Testing eight moments of three qubits

X, Y, Z are Pauli matrices. Does any state have these means?
  (a) ⟨X₁⟩ = 0.3, ⟨X₃⟩ = 0.1, ⟨Z₁⟩ = 0.7, ⟨Z₂⟩ = 0.8, ⟨X₁X₃⟩ = 0.4, ⟨Z₁X₃⟩ = −0.1, ⟨Z₁Z₂⟩ = 0.7, ⟨Z₁Z₂X₃⟩ = −0.1
  (b) ⟨X₁⟩ = −0.6, ⟨X₃⟩ = 0.3, ⟨Z₁⟩ = −0.2, ⟨Z₂⟩ = 0.3, ⟨X₁X₃⟩ = −0.8, ⟨Z₁X₃⟩ = 0.6, ⟨Z₁Z₂⟩ = −0.5, ⟨Z₁Z₂X₃⟩ = 0
  (c) ⟨X₁⟩ = 0, ⟨X₃⟩ = −0.2, ⟨Z₁⟩ = 0.4, ⟨Z₂⟩ = 0.1, ⟨X₁X₃⟩ = −0.1, ⟨Z₁X₃⟩ = −0.1, ⟨Z₁Z₂⟩ = 0.3, ⟨Z₁Z₂X₃⟩ = 0.9
  (d) ⟨X₁⟩ = 0, ⟨X₃⟩ = −0.4, ⟨Z₁⟩ = −0.2, ⟨Z₂⟩ = 0, ⟨X₁X₃⟩ = −0.4, ⟨Z₁X₃⟩ = 0.4, ⟨Z₁Z₂⟩ = 0.8, ⟨Z₁Z₂X₃⟩ = −0.4

(a) For A = x₁ + x₂·X₁ + x₃·Z₁ + x₄·Z₁Z₂ + x₅·X₃ with real x, every state has ⟨A†A⟩ = xᵀMx ≥ 0. Here Mᵢⱼ is the real part of ⟨Oᵢ†Oⱼ⟩, for the operators O in A:
  M₁₁ = 1; M₁₂ = ⟨X₁⟩; M₁₃ = ⟨Z₁⟩; M₁₄ = ⟨Z₁Z₂⟩; M₁₅ = ⟨X₃⟩
  M₂₂ = 1; M₂₃ = 0; M₂₄ = 0; M₂₅ = ⟨X₁X₃⟩
  M₃₃ = 1; M₃₄ = ⟨Z₂⟩; M₃₅ = ⟨Z₁X₃⟩
  M₄₄ = 1; M₄₅ = ⟨Z₁Z₂X₃⟩
  M₅₅ = 1
With the given numbers, M = [[1, 0.3, 0.7, 0.7, 0.1], [0.3, 1, 0, 0, 0.4], [0.7, 0, 1, 0.8, −0.1], [0.7, 0, 0.8, 1, −0.1], [0.1, 0.4, −0.1, −0.1, 1]]. No principal 2 × 2 minor is negative. Completing squares,
  10xᵀMx = (1/10)(3x₁ + 10x₂ + 4x₅)² + (1/10)(7x₁ + 10x₃ + 8x₄ − x₅)² + (1/90)(7x₁ + 18x₄ − x₅)² + (1/29610)(329x₁ + 52x₅)² + (2697/329)x₅².

No square has a negative coefficient, which proves nothing by itself. But the means are those of 4|↑↑↓⟩ − |↑↓↓⟩ + |↓↑↑⟩ + |↓↑↓⟩ + |↓↓↓⟩ (with Z = 1 on ↑), of squared norm 20.

(b) With the given numbers, M = [[1, −0.6, −0.2, −0.5, 0.3], [−0.6, 1, 0, 0, −0.8], [−0.2, 0, 1, 0.3, 0.6], [−0.5, 0, 0.3, 1, 0], [0.3, −0.8, 0.6, 0, 1]]. Completing squares,
  10xᵀMx = (2/5)(−3x₁ + 5x₂ − 4x₅)² + (1/10)(−3x₁ + 10x₃ + 6x₅)² + (1/10)(−5x₁ + 3x₃ + 10x₄)² + (1/12)(6x₁ + 5x₃)² − (179/60)x₃².

The squared forms are independent, so a negative coefficient makes xᵀMx negative for some x, and no state has these means. For example, A = 1 + 2X₁ − Z₁ + Z₁Z₂ + 2X₃ demands 11 + 4⟨X₁⟩ − 2⟨Z₁⟩ + 2⟨Z₁Z₂⟩ + 4⟨X₃⟩ + 8⟨X₁X₃⟩ − 2⟨Z₂⟩ − 4⟨Z₁X₃⟩ + 4⟨Z₁Z₂X₃⟩ ≥ 0, but 11 + 4·(−0.6) − 2·(−0.2) + 2·(−0.5) + 4·0.3 + 8·(−0.8) − 2·0.3 − 4·0.6 = −0.2.

(c) With the given numbers, M = [[1, 0, 0.4, 0.3, −0.2], [0, 1, 0, 0, −0.1], [0.4, 0, 1, 0.1, −0.1], [0.3, 0, 0.1, 1, 0.9], [−0.2, −0.1, −0.1, 0.9, 1]]. Completing squares,
  10xᵀMx = (1/10)(10x₂ − x₅)² + (1/10)(10x₁ + 4x₃ + 3x₄ − 2x₅)² + (1/210)(42x₃ − x₄ − x₅)² + (1/16044)(382x₄ + 403x₅)² − (2397/3820)x₅².

No state has these means: A = 1 − 2Z₁Z₂ + 2X₃ demands 9 − 4⟨Z₁Z₂⟩ + 4⟨X₃⟩ − 8⟨Z₁Z₂X₃⟩ ≥ 0, but 9 − 4·0.3 + 4·(−0.2) − 8·0.9 = −0.2.

(d) With the given numbers, M = [[1, 0, −0.2, 0.8, −0.4], [0, 1, 0, 0, −0.4], [−0.2, 0, 1, 0, 0.4], [0.8, 0, 0, 1, −0.4], [−0.4, −0.4, 0.4, −0.4, 1]]. Completing squares,
  5xᵀMx = (1/5)(5x₂ − 2x₅)² + (1/5)(−x₁ + 5x₃ + 2x₅)² + (1/5)(4x₁ + 5x₄ − 2x₅)² + (8/5)x₁² + (13/5)x₅².

The means pass, and are those of 2|↑↑↑⟩ − |↓↑↓⟩ − |↓↓↑⟩ + 2|↓↓↓⟩, of squared norm 10.